H₄³⁺ as a long rectangle: a two-sided bound from Temple's inequality, with the next level bounded by Sturmians

An electron moves around these fixed nuclei, with positions (x, y, z) in bohr:
  1: charge 1 at (1, 0.5, 0)
  2: charge 1 at (1, −0.5, 0)
  3: charge 1 at (−1, 0.5, 0)
  4: charge 1 at (−1, −0.5, 0)
E is the ground-state energy. In atomic units, without the constant repulsion between the nuclei, H = −∇²/2 + V, where V is the sum over the nuclei of −(charge)/(distance from the nucleus). Write Δ for ∇².
A variational calculation with many Gaussians gives E ≈ −2.6164 (computed). It guides the search, but the proof does not rely on it. The task is to bound E from both sides, without a basis set. Proved bounds are rounded outwards at each step, and the window comes from the printed bounds.

Let E₁ be the next level among states that are even in x, y and z, as the lowest one is. On these states (H − E)(H − E₁) ≥ 0, as no level lies between. For a trial state with mean ⟨H⟩ < E₁ and variance σ² = ⟨H²⟩ − ⟨H⟩², that gives
  ⟨H⟩ − σ²/(E₁ − ⟨H⟩) ≤ E ≤ ⟨H⟩ (Temple's inequality).
E₁ may be replaced by a proved lower bound that is still above ⟨H⟩, but not by a variational estimate, which is too high. So first bound E₁ from below.

Let T = (k² − ∇²)/2. By the Birman–Schwinger principle, H has as many levels below −k²/2 as −kT⁻¹V has eigenvalues above k. For one nucleus of charge Z, that operator's eigenvalues are Z/n, and its eigenfunctions are the Sturmians of shell n, which are hydrogen-like orbitals that all have the exponent k. Keep the shells n ≤ N on each nucleus, and raise its other eigenvalues to Z/(N + 1). In the inner product ⟨f|T|g⟩, that gives
  −kT⁻¹V ≤ C + F,
where the number C is the sum of Z/(N + 1) over the nuclei, and F is the sum of Z(1/n − 1/(N + 1)) times the projection on each shell that is kept. F has finite rank, so its eigenvalues are those of a small matrix of the Sturmians' overlaps. These are polynomials times exponentials, such as (1 + kR) exp(−kR) for two 1s Sturmians a distance R apart. If C plus F's second largest eigenvalue on these states is at most k, then E₁ ≥ −k²/2. Here are the smallest such k, rounded up, as shells are added:
  N | size of the matrix | C | k | F's two largest eigenvalues | −k²/2, rounded down
  1 | 1 | 2.000 | 2.01 | 0.777 and no other | −2.03
  2 | 4 | 1.333 | 1.66 | 1.362, 0.326 | −1.38
  3 | 10 | 1.000 | 1.5 | 1.767, 0.494 | −1.13
At k = 1.5, the condition was verified in interval arithmetic, which proves E₁ ≥ −1.13.

Terms that are alike share a coefficient, and are written as sums:
  Σ is over all the nuclei
  Σ_K is over the pairs (1, 2) and (3, 4), 1.0 apart
  Σ_L is over the pairs (1, 3) and (2, 4), 2.0 apart
  Σ_M is over the pairs (1, 4) and (2, 3), 2.2 apart
Inside a sum, a is the electron's distance from the first nucleus and b from the second. So |∇a| = 1 and Δa = 2/a, and c = ∇a·∇b is the cosine of the angle between the directions to the two nuclei. Also r² = x² + y² + z².

Now take ψ = P, with P a combination of Slater-like functions, so that Hψ = VP − ΔP/2. The variance is the mean square of Hψ/ψ − ⟨H⟩, the deviation of the local energy. The tables of regions show where that is large, but do not steer the search. Each round scans a fixed list of functions, with exponents and constants sized from the variational calculation, skipping any that are nearly combinations of those in use. Of the candidates that do not raise ⟨H⟩ too far, it keeps the one that gives the least σ². The others shown are sampled afterwards, favouring a low σ² or ⟨H⟩ but leaving out near-ties with the one kept. These rounds are only computed, and the last state is then treated rigorously.

Using the computed E, draw an exponent at random near 0.9√(−2E), and round it. Start with equal orbitals on all the nuclei, P = Σ(exp(−2.1a)).
Then ⟨H⟩ ≈ −2.45 and σ² ≈ 2.2. Temple's correction is about 2.2/1.3 ≈ 1.7.

Round 1. The variance comes from these regions:
  region | probability | share of σ² | mean deviation there
  within 0.3 of a nucleus | 11% | 85% | 2.6
  in between | 88% | 15% | −0.3
  over 2 from every nucleus | 1% | under 0.5% | −0.31
Some of the candidates have these Laplacians:
  f = Σ_M(exp(−0.42a − 1.68b) + exp(−1.68a − 0.42b)), Δf = Σ_M((−0.84/a − 3.36/b + 0.1764(17 + 8c)) exp(−0.42a − 1.68b) + (−3.36/a − 0.84/b + 0.1764(17 + 8c)) exp(−1.68a − 0.42b)).
  f = Σ_K((a − b) exp(−2.1a) + (b − a) exp(−2.1b)), Δf = Σ_K((2/a − 4.2(a − b)/a − 2/b + 4.2(c − 1) + 4.41(a − b)) exp(−2.1a) + (−2/a + 2/b − 4.2(b − a)/b + 4.2(c − 1) + 4.41(b − a)) exp(−2.1b)).
  f = Σ_M(ab exp(−1.5a − 1.5b)), Δf = Σ_M((2a/b + 2b/a − 6a − 6b + 2c + 4.5ab − 3ac − 3bc + 4.5abc) exp(−1.5a − 1.5b)).
  f = Σ_M((a − b) exp(−2.1a) + (b − a) exp(−2.1b)), Δf = Σ_M((2/a − 4.2(a − b)/a − 2/b + 4.2(c − 1) + 4.41(a − b)) exp(−2.1a) + (−2/a + 2/b − 4.2(b − a)/b + 4.2(c − 1) + 4.41(b − a)) exp(−2.1b)).
  f = x² exp(−2.1√(3 + r²))/(3 + r²), Δf = (2/(3 + r²) − 14.7x²/((3 + r²)√(3 + r²)) − 14x²/(3 + r²)² + 4.41r²x²/(3 + r²)² + 10.5r²x²/((3 + r²)²√(3 + r²)) + 8r²x²/(3 + r²)³) exp(−2.1√(3 + r²)).
  f = Σ_K((a² − b²) exp(−6a) + (b² − a²) exp(−6b)), Δf = Σ_K((−36a + 12b²/a + 36a² − 36b² + 24bc) exp(−6a) + (12a²/b − 36b − 36a² + 24ac + 36b²) exp(−6b)).
With the coefficients that minimize σ² for each of the 86 candidates, the results include:
  function | its coefficient | ⟨H⟩ | σ²
  Σ_M(exp(−0.42a − 1.68b) + exp(−1.68a − 0.42b)) | −7.7 | −2.601 | 0.0498
  Σ_K((a − b) exp(−2.1a) + (b − a) exp(−2.1b)) | 0.44 | −2.521 | 0.348
  Σ_M(ab exp(−1.5a − 1.5b)) | 8.1 | −2.603 | 0.0859
  Σ_M((a − b) exp(−2.1a) + (b − a) exp(−2.1b)) | 0.29 | −2.607 | 0.0665
  x² exp(−2.1√(3 + r²))/(3 + r²) | 190 | −2.293 | 0.644
  Σ_K((a² − b²) exp(−6a) + (b² − a²) exp(−6b)) | 0.24 | −2.502 | 0.599
Keep Σ_M(exp(−0.42a − 1.68b) + exp(−1.68a − 0.42b)). Rounded, P = Σ(exp(−2.1a)) − 8 Σ_M(exp(−0.42a − 1.68b) + exp(−1.68a − 0.42b)).
Then ⟨H⟩ ≈ −2.602 and σ² ≈ 0.050. Temple's correction is about 0.050/1.5 ≈ 0.033.

Round 2. The variance comes from these regions:
  region | probability | share of σ² | mean deviation there
  within 0.3 of a nucleus | 6% | 23% | 0.16
  in between | 93% | 77% | −0.01
  over 2 from every nucleus | 1% | under 0.5% | −0.04
Some of the candidates have these Laplacians:
  f = Σ_K(ab exp(−1.5a − 1.5b)), Δf = Σ_K((2a/b + 2b/a − 6a − 6b + 2c + 4.5ab − 3ac − 3bc + 4.5abc) exp(−1.5a − 1.5b)).
  f = Σ_L(exp(−2.1a − 1.05b) + exp(−1.05a − 2.1b)), Δf = Σ_L((−4.2/a − 2.1/b + 1.1025(5 + 4c)) exp(−2.1a − 1.05b) + (−2.1/a − 4.2/b + 1.1025(5 + 4c)) exp(−1.05a − 2.1b)).
  f = z² exp(−3√(3 + r²)), Δf = (2 + 9r²z²/(3 + r²) + 3r²z²/((3 + r²)√(3 + r²)) − 21z²/√(3 + r²)) exp(−3√(3 + r²)).
  f = Σ_K(ab exp(−3a − 3b)), Δf = Σ_K((2a/b + 2b/a − 6a(2 + c) − 6b(2 + c) + 2c + 18ab(1 + c)) exp(−3a − 3b)).
With the coefficients that minimize σ² for each of the 85 candidates, the results include:
  function | its coefficient | ⟨H⟩ | σ²
  Σ_K(ab exp(−1.5a − 1.5b)) | 22 | −2.6145 | 0.0154
  Σ_L(exp(−2.1b)/(3 + a) + exp(−2.1a)/(3 + b)) | −7.2 | −2.6149 | 0.00790
  Σ_L(exp(−2.1a − 1.05b) + exp(−1.05a − 2.1b)) | 8.8 | −2.6143 | 0.0101
  z² exp(−3√(3 + r²)) | −23 | −2.6016 | 0.0478
  Σ_K(ab exp(−3a − 3b)) | −19 | −2.6068 | 0.0353
Keep Σ_L(exp(−2.1b)/(3 + a) + exp(−2.1a)/(3 + b)). Rounded, P = Σ(exp(−2.1a)) + 3 Σ_M(exp(−0.42a − 1.68b) + exp(−1.68a − 0.42b)) − 7.2 Σ_L(exp(−2.1b)/(3 + a) + exp(−2.1a)/(3 + b)).
Then ⟨H⟩ ≈ −2.6149 and σ² ≈ 0.0079. Temple's correction is about 0.0079/1.5 ≈ 0.0053.

Round 3. The variance comes from these regions:
  region | probability | share of σ² | mean deviation there
  within 0.3 of a nucleus | 6% | 7% | −0.02
  in between | 93% | 91% | within ±0.005
  over 2 from every nucleus | 1% | 2% | 0.10
Some of the candidates have these Laplacians:
  f = Σ_M(exp(−1.05a − 1.05b)/(a + b)), Δf = Σ_M((−2.1/(a(a + b)) − 2.1/(b(a + b)) + 2.205(1 + c)/(a + b) − 2/(a(a + b)²) − 2/(b(a + b)²) + 4.2(1 + c)/(a + b)² + 4(1 + c)/(a + b)³) exp(−1.05a − 1.05b)).
  f = Σ(a exp(−3a)), Δf = Σ((2/a − 12 + 9a) exp(−3a)).
  f = Σ(exp(−3a)), Δf = Σ((9 − 6/a) exp(−3a)).
With the coefficients that minimize σ² for each of the 83 candidates, the results include:
  function | its coefficient | ⟨H⟩ | σ²
  Σ_M(exp(−1.05a − 1.05b)/(a + b)) | −3.0 | −2.6152 | 0.00456
  Σ(a exp(−3a)) | 0.13 | −2.6157 | 0.00522
  z² exp(−3√(3 + r²)) | −4.2 | −2.6152 | 0.00740
  Σ_K(ab exp(−3a − 3b)) | 2.1 | −2.6156 | 0.00498
  Σ(exp(−3a)) | −0.16 | −2.6156 | 0.00506
Keep Σ_M(exp(−1.05a − 1.05b)/(a + b)). Rounded, P = Σ(exp(−2.1a)) + 5.4 Σ_M(exp(−0.42a − 1.68b) + exp(−1.68a − 0.42b)) − 9 Σ_L(exp(−2.1b)/(3 + a) + exp(−2.1a)/(3 + b)) − 3 Σ_M(exp(−1.05a − 1.05b)/(a + b)).
Then ⟨H⟩ ≈ −2.6152 and σ² ≈ 0.0046. Temple's correction is about 0.0046/1.5 ≈ 0.0031.

Round 4. The variance comes from these regions:
  region | probability | share of σ² | mean deviation there
  within 0.3 of a nucleus | 6% | 5% | −0.01
  in between | 93% | 92% | within ±0.005
  over 2 from every nucleus | 1% | 3% | 0.10
Some of the candidates have these Laplacians:
  f = Σ_K(exp(−1.05a − 1.05b)), Δf = Σ_K((−2.1/a − 2.1/b + 2.205(1 + c)) exp(−1.05a − 1.05b)).
  f = Σ_K(exp(−0.42a − 1.68b) + exp(−1.68a − 0.42b)), Δf = Σ_K((−0.84/a − 3.36/b + 0.1764(17 + 8c)) exp(−0.42a − 1.68b) + (−3.36/a − 0.84/b + 0.1764(17 + 8c)) exp(−1.68a − 0.42b)).
  f = Σ_M(b exp(−2.1a) + a exp(−2.1b)), Δf = Σ_M((2/b − 4.2b/a + 4.41b − 4.2c) exp(−2.1a) + (2/a − 4.2a/b + 4.41a − 4.2c) exp(−2.1b)).
  f = Σ_K((a − b)² exp(−1.05a − 1.05b)), Δf = Σ_K((4(a − b)/a − 2.1(a − b)²/a − 4(a − b)/b − 2.1(a − b)²/b + 4(1 − c) + 2.205(1 + c)(a − b)²) exp(−1.05a − 1.05b)).
  f = Σ_L((a² − b²) exp(−6a) + (b² − a²) exp(−6b)), Δf = Σ_L((−36a + 12b²/a + 36a² − 36b² + 24bc) exp(−6a) + (12a²/b − 36b − 36a² + 24ac + 36b²) exp(−6b)).
With the coefficients that minimize σ² for each of the 81 candidates, the results include:
  function | its coefficient | ⟨H⟩ | σ²
  Σ_K(exp(−1.05a − 1.05b)) | 0.64 | −2.61592 | 0.00231
  Σ_K(exp(−0.42a − 1.68b) + exp(−1.68a − 0.42b)) | 0.55 | −2.61592 | 0.00237
  Σ_M(b exp(−2.1a) + a exp(−2.1b)) | −0.049 | −2.61529 | 0.00435
  Σ_K((a − b)² exp(−1.05a − 1.05b)) | −0.31 | −2.61591 | 0.00223
  Σ_L((a² − b²) exp(−6a) + (b² − a²) exp(−6b)) | 0.0042 | −2.61543 | 0.00423
Keep Σ_K((a − b)² exp(−1.05a − 1.05b)). Rounded, P = Σ(exp(−2.1a)) + 5.6 Σ_M(exp(−0.42a − 1.68b) + exp(−1.68a − 0.42b)) − 8 Σ_L(exp(−2.1b)/(3 + a) + exp(−2.1a)/(3 + b)) − 3.3 Σ_M(exp(−1.05a − 1.05b)/(a + b)) − 0.3 Σ_K((a − b)² exp(−1.05a − 1.05b)).
Then ⟨H⟩ ≈ −2.6159 and σ² ≈ 0.0023. Temple's correction is about 0.0023/1.5 ≈ 0.0015.
One more round finds a smaller σ², but it is below the search's preset floor on σ², so that state is not kept, and the search stops.

For the last state kept, integration with interval arithmetic on boxes, with separate bounds at the nuclei and far away, gives −2.61606 ≤ ⟨H⟩ ≤ −2.61580 and σ² ≤ 0.00230. Temple's correction is at most 0.00230/1.48 ≤ 0.00156, which proves −2.61762 ≤ E ≤ −2.61580, a window of 0.0018.